Bounds on the lowest ²Σ⁺ and ⁴Π levels of BLiH⁶⁺ (line, R = 0.8 bohr)

Three electrons move in the continuum around fixed nuclei: B, Li and H lie on a line in that order, with spacing R, where R = 0.8. In atomic units Ĥ = h₁ + h₂ + h₃ + 1/r₁₂ + 1/r₁₃ + 1/r₂₃, with h = −∇²/2 − 5/r_B − 3/r_Li − 1/r_H. Energies omit the nuclear repulsion, 3/0.8 + 15/0.8 + 5/1.6 = 25.625. The point group is C∞v, of whose rotations about the z axis only multiples of 45° are used to sort the states. In each of the sectors ²Σ⁺ (totally symmetric) and ⁴Π (transforming like x), the levels are E₀ ≤ E₁ ≤ …, with each multiplet counted once. Enclose E₀.

Bounds are rounded outwards (lower ones and ρ down, upper ones up). Percentage gaps come from the printed numbers.

The simplest bound unites the centres. With the hydrogen-like g_A = −∇²/2 − 9/r_A, h = (5/9)g_B + (1/3)g_Li + (1/9)g_H, so dropping the repulsion and filling each g's shells gives at least −91.125 for doublets (1s² 2s) and −60.75 for quartets (1s 2s 2p). The states of h below −2.02 are counted by the eigenvalues above 1 of its Birman–Schwinger kernel. Expanding that in 1950 Sturmians, with a bound on the rest, shows that eigenvalue number 30 is at most 0.965, so there are only 29: 9×σ + 6×π + 3×δ + φ. Gaussian orbitals |i⟩ approximate those, and 3×σ + 2×π more allow for correlation. Bounds on their residuals prove h ≥ Σ eᵢ|i⟩⟨i| − 2.02(1 − P), where P projects on all 36. These are the main ones used below, with their radius about the centre of charge, their mean inverse distance from each kind of centre (which shows where they sit) and their e:

orbital | √⟨r²⟩ | ⟨1/r_B⟩ | ⟨1/r_Li⟩ | ⟨1/r_H⟩ | e
1σ | 0.532 | 4.86 | 1.39 | 0.65 | −17.030
2σ | 0.603 | 1.59 | 3.27 | 1.18 | −11.099
1π | 0.899 | 1.40 | 1.21 | 0.71 | −6.888
3σ | 1.24 | 1.22 | 1.01 | 0.89 | −5.931
4σ | 1.2 | 1.21 | 1.13 | 1.37 | −5.508
2π | 1.3 | 0.95 | 0.99 | 0.84 | −4.459
1δ | 1.5 | 0.79 | 0.77 | 0.59 | −3.824
3π | 1.9 | 0.72 | 0.67 | 0.50 | −3.484
4π | 2.1 | 0.60 | 0.60 | 0.65 | −2.650
1φ | 2.3 | 0.50 | 0.50 | 0.44 | −2.356

Without repulsion a configuration has its bare energy, the sum of its e. Bazley's projection restores part of the repulsion: by Cauchy–Schwarz, 1/r₁₂ is at least the operator that is (Q r₁₂ Q)⁻¹ on a set Q of orbital pairs and 0 elsewhere. One use of it is to split Ĥ into pairs, as half the sum of hᵢ + hⱼ + 2/rᵢⱼ. Each term is then above −25.767 (³Σ⁺) as a triplet and −29.108 (¹Σ⁺) as a singlet. That gives (3/4)(−25.767 − 29.108) ≥ −41.157 for doublets, which have on average 3/2 pairs of each kind, and (3/2)(−25.767) ≥ −38.651 for quartets, whose three pairs are all triplets. With the three projected repulsions kept together, a state with an electron outside P is only known to lie above the other two electrons' bound plus that electron's −2.02. That is a ceiling on the bounds, at −31.478 − 2.02 = −33.498 for doublets and −26.931 − 2.02 = −28.951 for quartets. With all pairs in Q, the sectors with the lowest bounds are:

sector | lowest configuration | bare | configurations | E₀ ≥
²Σ⁺ | (1σ)² 2σ | −17.030 − 17.030 − 11.099 = −45.159 | 1703 | −40.046
²Π | (1σ)² 1π | −17.030 − 17.030 − 6.888 = −40.948 | 2562 | −36.052
²Δ | (1σ)² 1δ | −17.030 − 17.030 − 3.824 = −37.884 | 1925 | −33.919
²Φ | (1σ)² 1φ | −17.030 − 17.030 − 2.356 = −36.416 | 1323 | ceiling
⁴Π | 1σ 2σ 1π | −17.030 − 11.099 − 6.888 = −35.017 | 1190 | −31.645
⁴Σ⁺ | 1σ 2σ 3σ | −17.030 − 11.099 − 5.931 = −34.060 | 700 | −31.080
⁴Δ | 1σ 2σ 1δ | −17.030 − 11.099 − 3.824 = −31.953 | 883 | −29.387
⁴Σ⁻ | 1σ (1π)² | −17.030 − 6.888 − 6.888 = −30.806 | 624 | ceiling
⁴Φ | 1σ 2σ 1φ | −17.030 − 11.099 − 2.356 = −30.485 | 595 | ceiling

The next bare energies in ²Σ⁺ are (1σ)² 3σ at −39.991, (1σ)² 4σ at −39.568 and 1σ (2σ)² at −39.228. The next bare energies in ⁴Π are 1σ 2σ 2π at −32.588, 1σ 2σ 3π at −31.613 and 1σ 2σ 4π at −30.779. With Q limited to pairs of the lowest orbitals (36 s in all), the ceiling and the first two levels' bounds are:

orbitals | ²Σ⁺ ceiling | E₀ ≥ | E₁ ≥ | ⁴Π ceiling | E₀ ≥ | E₁ ≥
2 | −33.820 | −40.589 | −37.732 | −29.056 | −33.925 | −31.496
4 | −33.811 | −40.579 | −37.723 | −29.056 | −31.929 | −31.496
5 | −33.789 | −40.519 | −37.278 | −29.029 | −31.895 | −31.469
7 | −33.746 | −40.430 | −35.958 | −29.012 | −31.870 | −31.452
13 | −33.740 | −40.421 | −35.950 | −29.010 | −31.797 | −29.922
18 | −33.721 | −40.380 | −35.889 | −29.000 | −31.782 | −29.893
29 | −33.717 | −40.373 | −35.882 | −28.998 | −31.763 | −29.870
31 | −33.627 | −40.215 | −35.742 | −28.969 | −31.729 | −29.838
36 | −33.498 | −40.046 | −35.596 | −28.951 | −31.645 | −29.788

For a normalized ψ of K symmetrized correlated Gaussians, λ = ⟨Ĥ⟩ is an upper bound and r = (Ĥ − λ)ψ is the residual. If λ < ρ ≤ E₁, then (Ĥ − E₀)(Ĥ − ρ) ≥ 0, which gives Temple's E₀ ≥ λ − ‖r‖²/(ρ − λ). Even with half its kinetic energy, h is certified to stay above −32. So with T the electrons' kinetic energy and any s > 0, Ĥ + c ≥ (T + s)/2 for c = 96 + s/2. Dividing the product by Ĥ + c discounts the residual's short wavelengths, and gives the weighted bound E₀ ≥ λ − μ(ρ + c)/(ρ − λ) for a certified μ ≥ 2⟨r|(T + s)⁻¹|r⟩. Both norms are rounded up far enough to cover the rounding of λ.

²Σ⁺ has ρ = −35.6, s = 20 and c = 106:

K | λ | ‖r‖² | μ | Temple's bound | weighted bound | seconds
4 | −39.171 | 238 | 0.697 | −105.9 | −52.912 | 0.3
8 | −39.441 | 186 | 0.369 | −87.9 | −46.205 | 0.8
16 | −39.592 | 118 | 0.148 | −69.2 | −42.203 | 1.7
32 | −39.666 | 73.3 | 0.0519 | −57.7 | −40.565 | 4.0
64 | −39.686 | 45.2 | 0.0128 | −50.8 | −39.907 | 14
128 | −39.6911 | 20.4 | 0.00294 | −44.68 | −39.7417 | 47
256 | −39.69212 | 9.73 | 0.000525 | −42.07 | −39.70116 | 180

In the last row ρ − λ = 4.09212, so the weighted bound subtracts 0.000525·70.4/4.09212 ≤ 0.00904.

⁴Π has ρ = −29.788, s = 20 and c = 106 (its Gaussians also reach ⁴Φ, which Bazley's bound puts above −28.951):

K | λ | ‖r‖² | μ | Temple's bound | weighted bound | seconds
2 | −30.338 | 219 | 1.49 | −428.6 | −236.804 | 0.2
4 | −31.038 | 158 | 0.566 | −157.5 | −65.547 | 0.5
8 | −31.335 | 119 | 0.302 | −108.3 | −46.213 | 1.3
16 | −31.492 | 82.6 | 0.122 | −80.0 | −36.949 | 3.3
32 | −31.550 | 54.7 | 0.0437 | −62.6 | −33.441 | 8.8
64 | −31.566 | 31.3 | 0.0130 | −49.2 | −32.124 | 27
128 | −31.571 | 17.4 | 0.00321 | −41.33 | −31.709 | 91

In the last row ρ − λ = 1.783, so the weighted bound subtracts 0.00321·76.212/1.783 ≤ 0.138.

Here are the lower bounds together. In brackets is each one's gap to the best upper bound, relative to the ionization energy (the ion's ground energy, from a separate trial function, less this level's upper bound: −31.216 + 39.692 = 8.476 for ²Σ⁺) and the mean electron repulsion (3.280 for ⁴Π).

method | ²Σ⁺ | ⁴Π
united centres | −91.125 (607%) | −60.75 (890%)
bare | −45.159 (64%) | −35.017 (105%)
pairs | −41.157 (17%) | −38.651 (216%)
Bazley, 36 orbitals | −40.046 (4.2%) | −31.645 (2.3%)
Temple | −42.07 (28%) | −41.33 (298%)
weighted | −39.70116 (0.11%) | −31.709 (4.2%)
E₀ ∈ | [−39.70116, −39.69212] | [−31.645, −31.571]

⁴Π − ²Σ⁺ is in [8.04712, 8.13016], and the first row whose bound on ⁴Π proves that order is "bare". Adding 25.625 for the centres puts ²Σ⁺ above −14.077, at least 12.395 above separated ground-state B³⁺ + Li²⁺ + H⁺ (at most −(5 − 5/16)² − 9/2 ≤ −26.472, by a screened 1s² trial function). Adding 25.625 for the centres puts ⁴Π above −6.020, at least 11.480 above separated ground-state B⁴⁺ + Li²⁺ + H (−25/2 − 9/2 − 1/2 = −17.5). The lowest doublet is ²Σ⁺, as the same methods give ²Π ≥ −36.052, ²Δ ≥ −33.919 and at least −33.498 in every other sector. The lowest quartet is ⁴Π, as the same methods give ⁴Σ⁺ ≥ −31.080, ⁴Δ ≥ −29.387 and at least −28.951 in every other sector. The last trial functions have these means, which are not bounds (Σ runs over the electrons or their pairs, and equivalent centres are averaged):

state | kinetic energy | r₁₂ | Σ1/rᵢⱼ | Σ1/r_B | Σ1/r_Li | Σ1/r_H
²Σ⁺ | 28.309 | 0.806 | 5.200 | 10.563 | 5.937 | 2.577
⁴Π | 22.518 | 1.07 | 3.280 | 7.558 | 5.667 | 2.581